Order of two Bloch levels at X in a face-centred cubic lattice with space group Fd3̄m

A particle in the infinite continuum has H = −∇² + V, with

V = −2.5 C₁ − 0.8 C₂ + 5 C₃
C₁ = sin(x + y) sin z + cos(x − y) cos z
C₂ = cos(2x + 2y) − cos(2x − 2y) + cyclic
C₃ = cos 2x cos 2y cos 2z

Lengths are in units of a/2π and energies of (2πħ/a)²/2m, for a cube of side a. Reciprocal vectors G = (h, j, l) have integer entries that are all even or all odd, and |G|² = h² + j² + l².

At Bloch vector k = (1, 0, 0), sector A is even under (x, y, z) → (−x, y + π/2, z + π/2) and (x, −z + π/2, −y + π/2), and odd under (x, z, y). Sector B is even under (x, −z + π/2, −y + π/2) and (−x + π/2, −z + π/2, y). Bound their lowest levels, E_A and E_B, and Δ = E_B − E_A. “+ cyclic” adds the two images, under x → y → z → x, of all the terms before it in its sum.

Bounds are rounded outwards (lower ones down, upper ones up). Percentages, and bounds on Δ for this V, come from the printed numbers.

Term by term V ≥ −(2.5×2 + 0.8×6 + 5×1) = −14.8, and subdividing the cell proves V ≥ v = −5.29.

Sector A has symmetrized waves of kinetic energy 2, 5, 6, …, of which 17 are needed.

function | kinetic energy t | mean square
f₁ = sin(y − z) | 2 | 1/2
f₂ = sin x cos 2y − sin x cos 2z | 5 | 1/2
f₃ = cos 2x sin(y − z) | 6 | 1/4
f₄ = cos x sin(2y − 2z) | 9 | 1/4
f₅ = sin(3y + z) − sin(y + 3z) | 10 | 1
f₆ = sin 3x cos 2y − sin 3x cos 2z | 13 | 1/2
f₇ = cos 2x sin(3y + z) − cos 2x sin(y + 3z) | 14 | 1/2
f₈ = sin 2x cos(3y − z) − sin 2x cos(y − 3z) | 14 | 1/2
f₉ = cos 3x sin(2y − 2z) | 17 | 1/4
f₁₀ = cos x sin 4y − cos x sin 4z | 17 | 1/2
f₁₁ = sin(3y − 3z) | 18 | 1/2
f₁₂ = sin x cos(4y + 2z) − sin x cos(2y + 4z) | 21 | 1/2
f₁₃ = sin x cos(4y − 2z) − sin x cos(2y − 4z) | 21 | 1/2
f₁₄ = cos 2x sin(3y − 3z) | 22 | 1/4
f₁₅ = cos 3x sin 4y − cos 3x sin 4z | 25 | 1/2
f₁₆ = sin 3x cos(4y + 2z) − sin 3x cos(2y + 4z) | 29 | 1/2
f₁₇ = sin 3x cos(4y − 2z) − sin 3x cos(2y − 4z) | 29 | 1/2

C₁f₁ = −(1/2) f₂ + (1/2) f₄
C₂f₁ = (1/2) f₁ + (1/2) f₅ + f₈ − (1/2) f₁₁
C₃f₁ = −(1/4) f₃ + (1/4) f₇ + (1/4) f₁₄
Vf₁ = −0.4 f₁ + 1.25 f₂ − 1.25 f₃ − 1.25 f₄ − 0.4 f₅ + 1.25 f₇ − 0.8 f₈ + 0.4 f₁₁ + 1.25 f₁₄
C₁f₂ = −(1/2) f₁ + (1/2) f₃ + (1/4) f₅ − (1/4) f₇ + (1/4) f₈
C₂f₂ = f₄ − f₉ − (1/2) f₁₀ + (1/2) f₁₂ − (1/2) f₁₃ + (1/2) f₁₅
C₃f₂ = (1/4) f₂ − (1/4) f₆ − (1/8) f₁₂ − (1/8) f₁₃ + (1/8) f₁₆ + (1/8) f₁₇
Vf₂ = 1.25 f₁ + 1.25 f₂ − 1.25 f₃ − 0.8 f₄ − 0.625 f₅ − 1.25 f₆ + 0.625 f₇ − 0.625 f₈ + 0.8 f₉ + 0.4 f₁₀ − 1.025 f₁₂ − 0.225 f₁₃ − 0.4 f₁₅ + 0.625 f₁₆ + 0.625 f₁₇

So f₁ has energy θ = 2 − 0.4 = 1.6, and squared couplings (after normalization) w₂ = 1.25² = 1.5625, w₃ = 1.25²/2 = 0.78125, w₄ = 1.25²/2 = 0.78125, w₅ = 0.4²×2 = 0.32, w₇ = 1.25² = 1.5625, w₈ = 0.8² = 0.64, w₁₁ = 0.4² = 0.16 and w₁₄ = 1.25²/2 = 0.78125. Orthogonal to f₁ and f₂, H ≥ t + v ≥ 6 − 5.29 = 0.71. So E = −0.04 is a lower bound if the Schur complement of H − E on f₁ and f₂ is nonnegative. Each other function lowers that by at most the product of its couplings over t + v − E, which leaves 1/2 × [[a, b], [b, c]], with
a = 1.64 − 0.78125/0.75 − 0.78125/3.75 − 0.32/4.75 − 2.2025/8.75 − 0.16/12.75 − 0.78125/16.75 ≥ 0.011
c = 6.29 − 0.78125/0.75 − 0.32/3.75 − 0.78125/4.75 − 1.5625/7.75 − 0.78125/8.75 − 0.48/11.75 − 1.10125/15.75 − 0.16/19.75 − 0.78125/23.75 ≥ 4.555
|b| = |1.25 − 0.78125/0.75 − 0.5/3.75 − 0.5/4.75 − 1.28125/8.75| ≤ 0.177
As a > 0 and ac ≥ b², E_A ≥ −0.04. From above, f₁ + u f₂ has energy (1.6 + 2.5 u + 6.25 u²)/(1 + u²), and u = −0.25 gives E_A ≤ 1.29.

Sector B starts at t = 1, 2, 5, …, of which 15 are needed.

function | t | mean square
g₁ = cos x + sin x | 1 | 1
g₂ = sin(y + z) + cos(y − z) | 2 | 1
g₃ = cos x sin 2y + sin x sin 2y + cos x sin 2z + sin x sin 2z | 5 | 1
g₄ = sin 2x sin(y + z) + sin 2x cos(y − z) | 6 | 1/2
g₅ = cos 2x sin(y + z) − cos 2x cos(y − z) | 6 | 1/2
g₆ = cos x cos(2y + 2z) − sin x cos(2y − 2z) | 9 | 1/2
g₇ = sin x cos(2y + 2z) − cos x cos(2y − 2z) | 9 | 1/2
g₈ = cos(3y + z) − sin(3y − z) + cos(y + 3z) + sin(y − 3z) | 10 | 2
g₉ = cos 3x sin 2y − sin 3x sin 2y + cos 3x sin 2z − sin 3x sin 2z | 13 | 1
g₁₀ = [cos(3y + z) + sin(3y − z) + cos(y + 3z) − sin(y − 3z)] cos 2x | 14 | 1
g₁₁ = [cos(3y + z) − sin(3y − z) + cos(y + 3z) + sin(y − 3z)] sin 2x | 14 | 1
g₁₂ = cos 3x cos(2y + 2z) + sin 3x cos(2y − 2z) | 17 | 1/2
g₁₃ = sin 3x cos(2y + 2z) + cos 3x cos(2y − 2z) | 17 | 1/2
g₁₄ = sin(3y + 3z) − cos(3y − 3z) | 18 | 1
g₁₅ = cos 2x sin(3y + 3z) + cos 2x cos(3y − 3z) | 22 | 1/2

C₁g₁ = (1/2) g₂ + (1/2) g₄ − (1/2) g₅
C₂g₁ = −g₃ + g₆ + g₇ + g₉
C₃g₁ = (1/4) g₆ − (1/4) g₇ + (1/4) g₁₂ + (1/4) g₁₃
Vg₁ = −1.25 g₂ + 0.8 g₃ − 1.25 g₄ + 1.25 g₅ + 0.45 g₆ − 2.05 g₇ − 0.8 g₉ + 1.25 g₁₂ + 1.25 g₁₃
C₁g₂ = (1/2) g₁ + (1/2) g₃ − (1/2) g₇
C₂g₂ = −(1/2) g₂ − 2 g₄ + (1/2) g₈ + g₁₁ + (1/2) g₁₄
C₃g₂ = −(1/4) g₅ + (1/4) g₁₀ + (1/4) g₁₅
Vg₂ = −1.25 g₁ + 0.4 g₂ − 1.25 g₃ + 1.6 g₄ − 1.25 g₅ + 1.25 g₇ − 0.4 g₈ + 1.25 g₁₀ − 0.8 g₁₁ − 0.4 g₁₄ + 1.25 g₁₅

Here θ = 1, and w₂ = 1.25² = 1.5625, w₃ = 0.8² = 0.64, w₄ = 1.25²/2 = 0.78125, w₅ = 1.25²/2 = 0.78125, w₆ = 0.45²/2 = 0.10125, w₇ = 2.05²/2 = 2.10125, w₉ = 0.8² = 0.64, w₁₂ = 1.25²/2 = 0.78125 and w₁₃ = 1.25²/2 = 0.78125. Keeping g₁ and g₂, with E = −1.43 below 5 − 5.29:
a = 2.43 − 0.64/1.14 − 1.5625/2.14 − 2.2025/5.14 − 0.64/9.14 − 1.5625/13.14 ≥ 0.521
c = 3.83 − 1.5625/1.14 − 2.06125/2.14 − 0.78125/5.14 − 0.32/6.14 − 2.2025/10.14 − 0.16/14.14 − 0.78125/18.14 ≥ 1.02
|b| = |−1.25 + 1/1.14 + 1.78125/2.14 + 1.28125/5.14| ≤ 0.709
As a > 0 and ac ≥ b², E_B ≥ −1.43. From above, g₁ + u g₂ has energy (1 − 2.5 u + 2.4 u²)/(1 + u²), and u = 0.59 gives E_B ≤ 0.27.

So far −2.72 ≤ Δ ≤ 0.31, which leaves the order open. Now let P project on a sector's n functions of least kinetic energy, listed above or not. Ritz's upper bound ignores the rest. Schur's lower bound keeps the couplings to them, but lowers V to −5.29 among them. Aronszajn's lowers W = V + 5.29 ≥ 0 to WP(PWP)⁻¹PW, and also bounds the second level, which Temple's inequality needs.

sector | n | Ritz (upper) | Schur | Aronszajn | Temple | (upper − best lower)/splitting | time
A | 1 | 1.60 | −1.15 | −0.75 | no bound | 249% | 4 ms
A | 3 | 1.19 | 0.64 | 0.71 | −0.28 | 51% | 4 ms
A | 8 | 0.986 | 0.904 | 0.908 | 0.643 | 8.3% | 5 ms
A | 19 | 0.9307 | 0.9244 | 0.9247 | 0.8875 | 0.64% | 6 ms
A | 43 | 0.92589 | 0.92568 | 0.92568 | 0.92335 | 0.022% | 10 ms
A | 97 | 0.92570452 | 0.92570410 | 0.92570410 | 0.92569520 | 4.5×10⁻⁵% | 22 ms
B | 1 | 1.00 | −3.72 | −3.36 | no bound | 462% | 5 ms
B | 3 | 0.27 | −0.85 | −0.45 | no bound | 76% | 5 ms
B | 8 | 0.14 | −0.10 | −0.08 | −1.63 | 23% | 5 ms
B | 18 | −0.003 | −0.022 | −0.021 | −0.224 | 1.9% | 6 ms
B | 40 | −0.01632 | −0.01714 | −0.01712 | −0.03612 | 0.085% | 9 ms
B | 88 | −0.0170318 | −0.0170384 | −0.0170383 | −0.0172977 | 0.00069% | 17 ms

Hence −0.94274282 ≤ Δ ≤ −0.94273590, and B is lower. Among all the levels at this k (uncertified), E_A is shared by bands 3 and 4 and E_B is shared by bands 1 and 2.

First-order perturbation theory gives Δ = −0.6. Second order gives 1.6 − 1.5625/3 − 0.78125/4 − 0.78125/7 − 0.32/8 − 2.2025/12 − 0.16/16 − 0.78125/20 ≈ 0.500 for A, which is provably too low, by about 45% of |Δ|. For B it gives 1 − 1.5625/1 − 0.64/4 − 1.5625/5 − 2.2025/8 − 0.64/12 − 1.5625/16 ≈ −1.461, which is provably too low, by about 153% of |Δ|.

With λV in place of V, the two unrounded second-order sums predict Δ ≈ −1 + 0.4 λ − 1.361 λ².

λ | predicted | certified Δ
−1 | −2.76 | [−2.25, −2.24]
0.25 | −0.985 | [−0.957, −0.956]
0.5 | −1.14 | [−0.954, −0.953]
1 | −1.96 | [−0.943, −0.942]
2 | −5.64 | [−0.848, −0.847]
4 | −21.2 | [−0.532, −0.531]